Bounds on ground-state correlations in the Emery model on the CuO₂ plane

Spin-½ holes move on an infinite two-dimensional lattice with sites A, B and C in each cell. A is copper, and the rest oxygen. Each cell's bonds, with the far end's cell offset in brackets, are A–B, A–C, B–A(1,0), C–A(0,1). Coordination numbers are 4 for A, and 2 for B and C.

  H = −Σ_bonds t T_ij + Σ_sites [U d_i + ε n_i],

with T_ij = Σ_σ (c†_iσ c_jσ + h.c.), n_i = n_i↑ + n_i↓ and d_i = n_i↑ n_i↓. Here t = 1; U = 8, ε = 0 on A; U = 4, ε = 2 on B and C. There are n = 1/3 holes per site, or 1 per cell, and e is the ground-state energy per site. What can be proved about ⟨d(B00)⟩ and ⟨n(B00)⟩ and about other local means, in any ground state averaged over the translations and point symmetries of H? Sites are named by position, so B10 is site B of cell (1,0).

Bounds and proved ranges are rounded outwards (lower ends down, upper ends up), and a tiny safety margin can shift even round values. Percentages and ratios come from the printed numbers.

Averaging also over spin rotations changes none of the means bounded here. The state's expectation values (moments) have the given density, and obey four more kinds of constraint. Minimizing and maximizing a mean over all symmetric moments that do so is a semidefinite program, whose dual certifies the range.

Positivity: ⟨O†O⟩ ≥ 0 for every O on one bond, and for all linear combinations of the following. Operators are taken from windows: those of radius 0 to 3, counted in bonds, around the sites A00 B00 hold 2, 6, 12 and 24 sites. The largest supplies c_i; b_i. That of radius 1 supplies S_i; {n_i, n_i²}; c_i c_i; c†_i c_j; c_i c_j; ñ_i c_j; S_i c_j; c†_i c_j c_j; S_i S_j; S_i c_l. Here a pair i, j is a bond; l is two bonds from i; ñ_i = n_i − 1; b_iσ = (2n_i,−σ − 1)c_iσ; S is the spin. Adjoints and all spin components are included. Positivity is also imposed for all O on the sites A00 B00 C00, A00 B00 A10 and B00 A10 B10. These involve 796 moments and give e ≥ −0.4539.

Energy: a ground state lies below every trial state. Uncorrelated sites, filled at random so as to minimize just the on-site terms, have energy 0. A Hartree–Fock state in a doubled cell (local spins up to 0.36, hardly any net spin) gives e ≤ −0.4139. Separate strips holding 15/16 of the bonds, in matrix-product states of bond dimension 50, give e ≤ −0.3968. So the moments' energy is held below −0.4139.

Stationarity: ⟨[H, O]⟩ = 0 for every number-conserving O. A search among O of low degree gave 35 independent equations with no new moments, raising the bound to −0.4536. Examples follow. We write P_ij = c†_i↑ c†_i↓ c_j↓ c_j↑ + h.c., X_ij = Σ_σ (c†_iσ c_jσ + h.c.) n_i,−σ, Y_ij = Σ_σ (c†_iσ c_jσ + h.c.)(n_i,−σ − n_j,−σ)², S_ij = ½ c†_i σ c_j + h.c. (σ being the Pauli matrices) and R_kij = c†_k↑ c†_k↓ (c_i↓ c_j↑ + c_j↓ c_i↑) + h.c.
O = Σ_σ c†_iσ c_jσ − h.c., with i = B10, j = A10, gives after merging equivalent terms
  −2⟨n(A10)⟩ + 2⟨n(B10)⟩ + 2⟨T(A10,B10)⟩ − 8⟨X(A10,B10)⟩ + 4⟨X(B10,A10)⟩ + 2⟨T(B10,C10)⟩ − ⟨T(A10,A20)⟩ + ⟨T(B00,B10)⟩ = 0.
Without stationarity, the moments found at the lowest and highest ⟨d(B00)⟩ make it −0.02 and 0.49.
O = Σ_σ n_i,−σ c†_iσ c_jσ − h.c., with i = B10, j = A10, gives after merging equivalent terms
  4⟨d(B10)⟩ − ⟨n(A10) n(B10)⟩ + 4⟨S(A10)·S(B10)⟩ + 2⟨P(A10,B10)⟩ − 4⟨X(A10,B10)⟩ + 2⟨X(B10,A10)⟩ + 4⟨Y(A10,B10)⟩ + 2⟨X(B10,C10)⟩ + ⟨X(B00,B10)⟩ − 0.5⟨n(B10) T(A10,A20)⟩ + 2⟨S(B10)·S(A10,A20)⟩ + ⟨R(B10,A10,A20)⟩ = 0.
Without stationarity, the moments found at the lowest and highest ⟨d(B00)⟩ make it −0.21 and 0.47.
O = Σ_σ n_i,−σ c†_iσ c_jσ − h.c., with i = A10, j = B10, gives after merging equivalent terms
  4⟨d(A10)⟩ − ⟨n(A10) n(B10)⟩ + 4⟨S(A10)·S(B10)⟩ + 2⟨P(A10,B10)⟩ + 4⟨X(A10,B10)⟩ − 2⟨X(B10,A10)⟩ + 2⟨Y(A10,B10)⟩ + ⟨X(A10,A20)⟩ − ⟨n(A10) T(B10,C10)⟩ + 4⟨S(A10)·S(B10,C10)⟩ + 2⟨R(A10,B10,C10)⟩ − 0.5⟨n(A10) T(B00,B10)⟩ + 2⟨S(A10)·S(B00,B10)⟩ + ⟨R(A10,B00,B10)⟩ = 0.
Without stationarity, the moments found at the lowest and highest ⟨d(B00)⟩ make it 0.04 and −0.02.

Stability: the state is a ground state of H − μN for some chemical potential μ, so ⟨O†[H − μN, O]⟩ ≥ 0. This is imposed for linear combinations of one-site operators from the window of radius 1. Since μ is unknown, they have to conserve N. For Hermitian O it is the sum rule ⟨[O, [H, O]]⟩ ≥ 0:
  O = d(B00) gives 2⟨X(B00,A00)⟩ ≥ 0;
  O = n(B00) gives 2⟨T(A00,B00)⟩ ≥ 0.

The table has the proved ranges as constraints are added, and then as some are weakened again.
constraints | ⟨d(B00)⟩ | ⟨n(B00)⟩ | seconds
single bonds and energy | 0.0000 to 0.0387 | 0.031 to 0.345 | <0.1
positivity and energy | 0.0000 to 0.0163 | 0.088 to 0.239 | 8
+ stationarity | 0.0000 to 0.0094 | 0.125 to 0.197 | 8
+ stability | 0.0000 to 0.0094 | 0.125 to 0.197 | 8
no energy ceiling | 0.0000 to 0.1982 | 0.092 to 0.501 | 6
no energy ceiling and no stability | 0.0000 to 0.2313 | 0.044 to 0.501 | 6
For ⟨d(B00)⟩, stationarity narrows the range by 42%. With no ceiling it is 21 times as wide, and there stability cuts 14% of the range. For ⟨n(B00)⟩, stationarity narrows the range by 52%. With no ceiling it is 5.7 times as wide, and there stability cuts 11% of the range.

With all constraints, the proved ranges are these, beside uncertified values.
mean | bonds apart | proved range | best trial state
⟨n(B00)⟩ | 0 | 0.125 to 0.197 | 0.135
⟨n(A00)⟩ | 0 | 0.606 to 0.749 | 0.730
⟨d(B00)⟩ | 0 | 0.0000 to 0.0094 | 0.0046
⟨d(A00)⟩ | 0 | 0.000 to 0.022 | 0.005
⟨T(A00,B00)⟩ | 1 | 0.442 to 0.554 | 0.464
⟨T(B00,B10)⟩ | 2 | 0.068 to 0.305 | 0.145
⟨T(B00,C00)⟩ | 2 | 0.090 to 0.276 | 0.144
⟨T(A00,A10)⟩ | 2 | 0.030 to 0.500 | 0.137
⟨S(A00)·S(B00)⟩ | 1 | −0.049 to 0.012 | −0.015
⟨S(B00)·S(B10)⟩ | 2 | −0.044 to 0.018 | −0.002
⟨S(B00)·S(C00)⟩ | 2 | −0.032 to 0.014 | −0.001
⟨S(A00)·S(A10)⟩ | 2 | −0.406 to 0.132 | −0.130
⟨n(A00) n(B00)⟩ | 1 | 0.041 to 0.093 | 0.050
⟨n(B00) n(C00)⟩ | 2 | 0.000 to 0.074 | 0.014
⟨n(A00) n(A10)⟩ | 2 | 0.274 to 0.588 | 0.530
⟨P(A00,B00)⟩ | 1 | −0.005 to 0.017 | 0.005

The sign of the spin correlation is left open for ⟨S(A00)·S(B00)⟩, ⟨S(B00)·S(B10)⟩, ⟨S(B00)·S(C00)⟩ and ⟨S(A00)·S(A10)⟩. The ranges prove, for instance, ⟨n(A00)⟩ > ⟨n(B00)⟩ and ⟨n(A00) n(A10)⟩ > ⟨n(B00) n(C00)⟩. The energy itself is known to 9.6% of the 0.4139 gained over the uncorrelated sites: −0.4536 ≤ e ≤ −0.4139.